Self-gravitating matter in 3D: 16 fermions (11 up, 5 down)

In the 3D continuum, with ħ = G = m = 1, 16 fermions (11 up, 5 down) have H = Σ pᵢ²/2 − Σ 1/rᵢⱼ, with 120 pairs. Bound the lowest energy E at zero total momentum.

Final and intermediate bounds are rounded outwards (lower ones down, upper ones up). Gaps come from the printed bounds.

1. Pairs. Since Σ pᵢ² = Σ (pᵢ − pⱼ)²/16, H is 1/8 of a sum over pairs of −∇² − 8/r, whose lowest even and odd levels are −16 and −4. Ignoring the Pauli principle, E ≥ −15·16 = −240.
The swaps of internal states sum to at least the total content (column − row) of the Young diagram with rows 11, 5, which is 55 + 5 = 60. So on average at least 90 pairs are odd in space, and E ≥ −(1/8)(30·16 + 90·4) = −105.

2. Each particle as a nucleus. Following Lévy-Leblond, H = Σᵢ Σⱼ (pⱼ²/30 − 1/(2rᵢⱼ)) over j ≠ i. For each i the other 15 are independent fermions with levels −15/(8n²), where n = 1, 2, 3, … has 1, 4, 9, … orbitals.
For eleven choices of i they fill the shells as 2, 8, 5, and Σ 1/n² = 2 + 8/4 + 5/9 = 41/9.
For five choices of i they fill the shells as 2, 7, 6, and Σ 1/n² = 2 + 7/4 + 6/9 = 53/12.
So E ≥ −(15/8)·(11·(41/9) + 5·(53/12)) = −12995/96 ≥ −135.4.

3. A determinant. Fill the unit oscillator's orbitals, labelled by Cartesian quanta: (0,0,0) (1,0,0) (0,1,0) (0,0,1) (2,0,0) (1,1,0) (1,0,1) (0,2,0) (0,1,1) (0,0,2) (3,0,0) for spin up; (0,0,0) (1,0,0) (0,1,0) (0,0,1) (2,0,0) for spin down. The pair distribution follows from the form factors ⟨a|e^(ik·r)|b⟩, quoted without e^(−x/2), where x = k²/2. Each mode contributes the Laguerre polynomial Lₙ(y) on the diagonal, and the squared modulus (m!/n!)y^(n−m)[Lₘ^(n−m)(y)]² between m < n quanta, with y half the square of that component of k.
Averaged over directions, the square of the diagonal form factors' sum is 256 − 736x/3 + 89.8x² − 563x³/35 + 5917x⁴/3780 − 13x⁵/154 + x⁶/468.
Exchange removes the sum of all squared moduli, 11 + 5.6x² − 44x³/35 + 47x⁴/126 − 5x⁵/231 + x⁶/468 (spin up) and 5 + 1.4x² − 3x³/35 + x⁴/36 (spin down).
Halving the rest, Σ⟨e^(ik·rᵢⱼ)⟩ = (120 − 368x/3 + 41.4x² − 258x³/35 + 2201x⁴/3780 − 29x⁵/924)e^(−x). By Fourier transformation, xʲe^(−x) adds to ⟨rˢ⟩ the Gaussian's value times (−s/2)(1 − s/2)…(j − 1 − s/2).
In Σ⟨1/rᵢⱼ⟩ the powers of x count as 1, 1/2, 3/4, 15/8, … times √(2/π), which gives (120 − 184/3 + 31.05 − 387/28 + 2201/576 − 1305/1408)·√(2/π) ≥ 62.864.
No particle can lose a quantum, so the centre of mass is in its ground state, and the relative motion has the oscillator energy 23 + 45/2 = 91/2, half of it kinetic.
The best dilation gives E ≤ −62.864²/91 ≤ −43.4. Jensen's inequality with Σ⟨rᵢⱼ²⟩ = 728 would have given only −120³/(728·91) ≤ −26.0.

Result: −105 ≤ E ≤ −43.4. Relative to the trial state's total binding, 43.4, the gaps are 453% (pairs), 142% (even and odd pairs) and 212% (Lévy-Leblond). As bosons in one Gaussian, the 16 would reach −(120·√(2/π))²/45 ≤ −203.7, so the Pauli principle costs at least 98.7.

Second case. With ħ = G = m = 1, 16 fermions (10 up, 6 down) have H = Σ pᵢ²/2 − Σ 1/rᵢⱼ, with 120 pairs.

1. Pairs. Since Σ pᵢ² = Σ (pᵢ − pⱼ)²/16, H is 1/8 of a sum over pairs of −∇² − 8/r, whose lowest even and odd levels are −16 and −4. Ignoring the Pauli principle, E ≥ −15·16 = −240.
The swaps of internal states sum to at least the total content (column − row) of the Young diagram with rows 10, 6, which is 45 + 9 = 54. So on average at least 87 pairs are odd in space, and E ≥ −(1/8)(33·16 + 87·4) = −109.5.

2. Each particle as a nucleus. Following Lévy-Leblond, H = Σᵢ Σⱼ (pⱼ²/30 − 1/(2rᵢⱼ)) over j ≠ i. For each i the other 15 are independent fermions with levels −15/(8n²), where n = 1, 2, 3, … has 1, 4, 9, … orbitals.
For 16 choices of i they fill the shells as 2, 8, 5, and Σ 1/n² = 2 + 8/4 + 5/9 = 41/9.
So E ≥ −(15/8)·(16·(41/9)) = −410/3 ≥ −136.7.

3. A determinant. Fill the unit oscillator's orbitals, labelled by Cartesian quanta: (0,0,0) (1,0,0) (0,1,0) (0,0,1) (2,0,0) (1,1,0) (1,0,1) (0,2,0) (0,1,1) (0,0,2) for spin up; (0,0,0) (1,0,0) (0,1,0) (0,0,1) (2,0,0) (0,2,0) for spin down.
Averaged over directions, the square of the diagonal form factors' sum is 256 − 704x/3 + 1148x²/15 − 1094x³/105 + 643x⁴/1260.
Exchange removes the sum of all squared moduli, 10 + 5x² − x³ + x⁴/4 (spin up) and 6 + 1.8x² − 6x³/35 + 19x⁴/315 (spin down).
Halving the rest, Σ⟨e^(ik·rᵢⱼ)⟩ = (120 − 352x/3 + 523x²/15 − 971x³/210 + x⁴/10)e^(−x).
In Σ⟨1/rᵢⱼ⟩ the powers of x count as 1, 1/2, 3/4, 15/8, … times √(2/π), which gives (120 − 176/3 + 26.15 − 971/112 + 21/32)·√(2/π) ≥ 63.407.
No particle can lose a quantum, so the centre of mass is in its ground state, and the relative motion has the oscillator energy 22 + 45/2 = 89/2, half of it kinetic.
The best dilation gives E ≤ −63.407²/89 ≤ −45.1. Jensen's inequality with Σ⟨rᵢⱼ²⟩ = 712 would have given only −120³/(712·89) ≤ −27.2.

Result: −109.5 ≤ E ≤ −45.1. Relative to the trial state's total binding, 45.1, the gaps are 432% (pairs), 143% (even and odd pairs) and 203% (Lévy-Leblond). As bosons in one Gaussian, the 16 would reach −(120·√(2/π))²/45 ≤ −203.7, so the Pauli principle costs at least 94.2.